Weighted cluster bounds for the extended Hubbard model on the diamond-decorated square lattice at n = 7/10

Spin-½ electrons move on an infinite two-dimensional lattice with sites A, B, C, D and E in each cell. Each cell's bonds, with the far end's cell offset in brackets, are A–B, A–C, A–D, A–E, B–A(1,0), C–A(1,0), D–A(0,1), E–A(0,1). Coordination numbers are 8 for A, and 2 for B, C, D and E.

  H = Σ_bonds [−t T_ij + V n_i n_j] + Σ_sites U d_i,

with T_ij = Σ_σ (c†_iσ c_jσ + h.c.), n_i = n_i↑ + n_i↓ and d_i = n_i↑ n_i↓. Here t = 1, V = 2 and U = 16. There are n = 7/10 electrons per site, or 7/2 per cell, and e is the ground-state energy per site. How well do clusters of 2 to 9 sites bound e from below?

Bounds are rounded outwards (lower ones down, upper ones up), and levels are rounded down unless marked “about”. Unless stated otherwise, gaps and percentages come from the printed numbers.

Single bonds. Sharing each site's terms equally among its bonds writes H − μ Σ n_i, with μ = 5, as a sum of two-site operators h.
  8 per cell (1 = A, 2 = B): h = −T_12 + 2 n_1 n_2 + 2 d_1 + 8 d_2 − 0.625 n_1 − 2.5 n_2. Its covalent and two ionic singlets form [[−1.125, −√2, −√2], [−√2, 0.75, 0], [−√2, 0, 3]]. With N = 0 to 4 electrons the lowest levels are 0, −1.5625 − 0.0625√481 ≥ −2.9333, −2.1905, 4.3125 − 0.0625√1345 ≥ 2.0203 and 11.75.
A cell has ⟨Σ n_i⟩ = 3.5, so e ≥ [8 × (−2.9333) + 5 × 3.5]/5 ≥ −1.1933.

Upper bounds come from trial states. Uncorrelated sites, filled at random so as to minimize just the on-site terms, have energy 1.568. A Hartree–Fock state (local spins up to 0.43, a net spin of 0.09 per site) gives e ≤ −0.1312. Separate strips holding 7/8 of the bonds, in matrix-product states of bond dimension 50, give e ≤ −0.1187. Large domains of trial states with densities 2/5 and 4/5 give e ≤ −0.1683. A gap is the distance from a lower bound to −0.1683, relative to the energy 1.568 + 0.1683 = 1.7363 gained over the uncorrelated sites.

Anderson's clusters. Averaging a ground state over the lattice's symmetries keeps its energy and gives equivalent terms equal means. The equivalent sites are B ~ C ~ D ~ E. So if a cluster operator h has the same total coefficient, for each type of term, as one cell of H − μ Σ n_i, then 5e − 3.5μ = ⟨h⟩, which is at least the lowest level λ of h over all sectors of particle number and Sᶻ. Each bound has its own best μ, and a cluster's means refer to a mixture of the lowest states of h with the right density. The table gives the lower bound on e when each total is shared equally, and when the shares are optimized. Sites are named by position, so B10 is site B of cell (1,0).
row | sites | shape | bonds | largest sector | equal weights | optimized | gap | seconds
(a) | A00 B00 C00 | path | 2 | 9 | −0.8224 | −0.8224 | 38% | <0.1
(b) | A00 B00 A10 | path | 2 | 9 | −0.7918 | −0.7918 | 36% | <0.1
(c) | A00 B00 C00 A10 | 4-ring | 4 | 36 | −0.7056 | −0.7056 | 31% | <0.1
(d) | A00 B00 C00 D00 A10 | 4-ring, one dangling site | 5 | 100 | −0.6041 | −0.5026 | 19% | 0.2
(e) | A00 B00 C00 D00 E00 A01 | 4-ring, two dangling sites | 6 | 400 | −0.5061 | −0.3870 | 13% | 0.5
(f) | A00 B00 C00 D00 A01 A10 | 4-ring, two dangling sites | 6 | 400 | −0.6526 | −0.5010 | 19% | 0.7
(g) | A00 B00 C00 D00 E00 A01 A10 | two 4-rings | 8 | 1225 | −0.5495 | −0.3844 | 12% | 2
(h) | A00 B00 C00 D00 E00 A01 B01 A10 | two 4-rings, one dangling site | 9 | 4900 | −0.4877 | −0.3806 | 12% | 8
(i) | A01 B01 C01 A10 D10 E10 A11 B11 | two 4-rings, one dangling site | 9 | 4900 | −0.4915 | −0.3106 | 8.2% | 8
(j) | A00 B00 C00 D00 E00 A01 B01 C01 A10 | two 4-rings, two dangling sites | 10 | 15876 | −0.4478 | −0.3674 | 11% | 36
With equal weights (f) and (g) each lose to some smaller cluster. Optimized, (e) with 6 sites beats every equal-weight row.

Number the sites as listed, from 1. Row (d) has bonds 12 13 14 25 35. Its optimized weights, at μ = 1.4, round to
  h = −4.41(T_12 + T_13)/2 − 2.72 T_14 − 0.87(T_25 + T_35)/2 + 15.77 d_1 + 0.23 d_5 + 45.35(d_2 + d_3)/2 + 18.65 d_4 + 11.8(n_1 n_2 + n_1 n_3)/2 + 3.93 n_1 n_4 + 0.27(n_2 n_5 + n_3 n_5)/2 − 1.73 n_1 + 0.33 n_5 − 4.76(n_2 + n_3)/2 − 0.84 n_4.
With 0, 1, 2, … electrons the lowest levels are about 0.00, −5.95, −7.415, −7.412, −6.78, −5.80, 5.98, 27.08, 50.31, 83.46, 130.00. The proved minimum gives e ≥ [−7.4152 + 1.4 × 3.5]/5 ≥ −0.5031. A separate certificate, not shown, has less rounded coefficients, and its own minimum over all particle numbers gives −0.5026.

Row (e) has bonds 12 13 14 15 46 56. Its optimized weights, at μ = 1.22, round to
  h = −3.93(T_12 + T_13)/2 − 3.64(T_14 + T_15)/2 − 0.43(T_46 + T_56)/2 + 15.2 d_1 + 0.8 d_6 + 31.88(d_2 + d_3)/2 + 32.12(d_4 + d_5)/2 + 6.4(n_1 n_2 + n_1 n_3)/2 + 9.01(n_1 n_4 + n_1 n_5)/2 + 0.59(n_4 n_6 + n_5 n_6)/2 − 1.02 n_1 − 0.2 n_6 − 1.5(n_2 + n_3)/2 − 3.38(n_4 + n_5)/2.
The levels are about 0.00, −4.93, −6.204, −6.206, −6.205, −5.77, −4.56, 6.49, 22.82, 38.94, 54.68, 86.17, 131.80. The proved minimum gives e ≥ [−6.2059 + 1.22 × 3.5]/5 ≥ −0.3872. A separate certificate with less rounded coefficients gives −0.3870.

Row (i) has bonds 12 13 27 37 45 46 57 67 78. In its certificate, at μ = 1.12, h is the sum over rows of the coefficient times the average of the operators.
operators | equal share | mean at equal shares (uncertified) | optimized coefficient, rounded
T_ij, total −8:
  T_12, T_13, T_45, T_46 | 4/9 | 0.78 | −0.41
  T_27, T_37, T_57, T_67 | 4/9 | 0.32 | −5.93
  T_78 | 1/9 | 0.28 | −1.66
d_i on A, total 16:
  d_1, d_4 | 2/3 | 0.02 | 0.31
  d_7 | 1/3 | 0.003 | 15.69
d_i on B, C, D and E, total 64:
  d_2, d_3, d_5, d_6 | 4/5 | 0.002 | 52.13
  d_8 | 1/5 | 0.0003 | 11.87
n_i n_j, total 16:
  n_1 n_2, n_1 n_3, n_4 n_5, n_4 n_6 | 4/9 | 0.11 | −0.12
  n_2 n_7, n_3 n_7, n_5 n_7, n_6 n_7 | 4/9 | 0.06 | 13.62
  n_7 n_8 | 1/9 | 0.10 | 2.5
n_i on A, total −1.12:
  n_1, n_4 | 2/3 | 0.32 | 0.11
  n_7 | 1/3 | 0.12 | −1.23
n_i on B, C, D and E, total −4.48:
  n_2, n_3, n_5, n_6 | 4/5 | 0.77 | −4.01
  n_8 | 1/5 | 0.98 | −0.47
The levels are about 0.00, −4.46, −5.478, −5.477, −5.458, −5.472, −5.472, −5.461, −5.30, −5.11, 4.57, 16.70, 29.18, 41.50, 53.72, 85.70, 132.80. The proved minimum gives e ≥ [−5.4777 + 1.12 × 3.5]/5 ≥ −0.3116. A separate certificate with less rounded coefficients gives −0.3106. Equal weights let ⟨T_12⟩ exceed ⟨T_78⟩ by 0.50, and the optimum brings both to about 0.34.

Reweighting (i) gains 0.1809, or 56% of its gap at equal weights. By the unrounded bounds of separate runs, reweighting only T_ij gives 58% of that gain, only n_i gives 20%, only n_i n_j gives 6% and only d_i gives 4%. Reweighting all but T_ij gives 34%, all but n_i gives 96%, all but n_i n_j gives 78% and all but d_i gives 89%.

The gap 0.1423 of (i) splits among the terms of H by the difference of their uncertified means:
term | coefficient per site | mean in the bound | in the best trial state | part of the gap
T_ij | −1.6 | 0.33679 | 0.18651 | 0.240
d_i on A | 3.2 | 0.00541 | 0.00198 | −0.011
d_i on B, C, D and E | 12.8 | 0.00077 | 0.00023 | −0.007
n_i n_j | 3.2 | 0.06288 | 0.03773 | −0.080

Result: −0.3106 ≤ e ≤ −0.1683, a gap of 8.2%. The lower bound comes from the separate certificate for row (i). The best single-domain mean-field energy found, −0.1312, is too high by 0.0371 to 0.1794.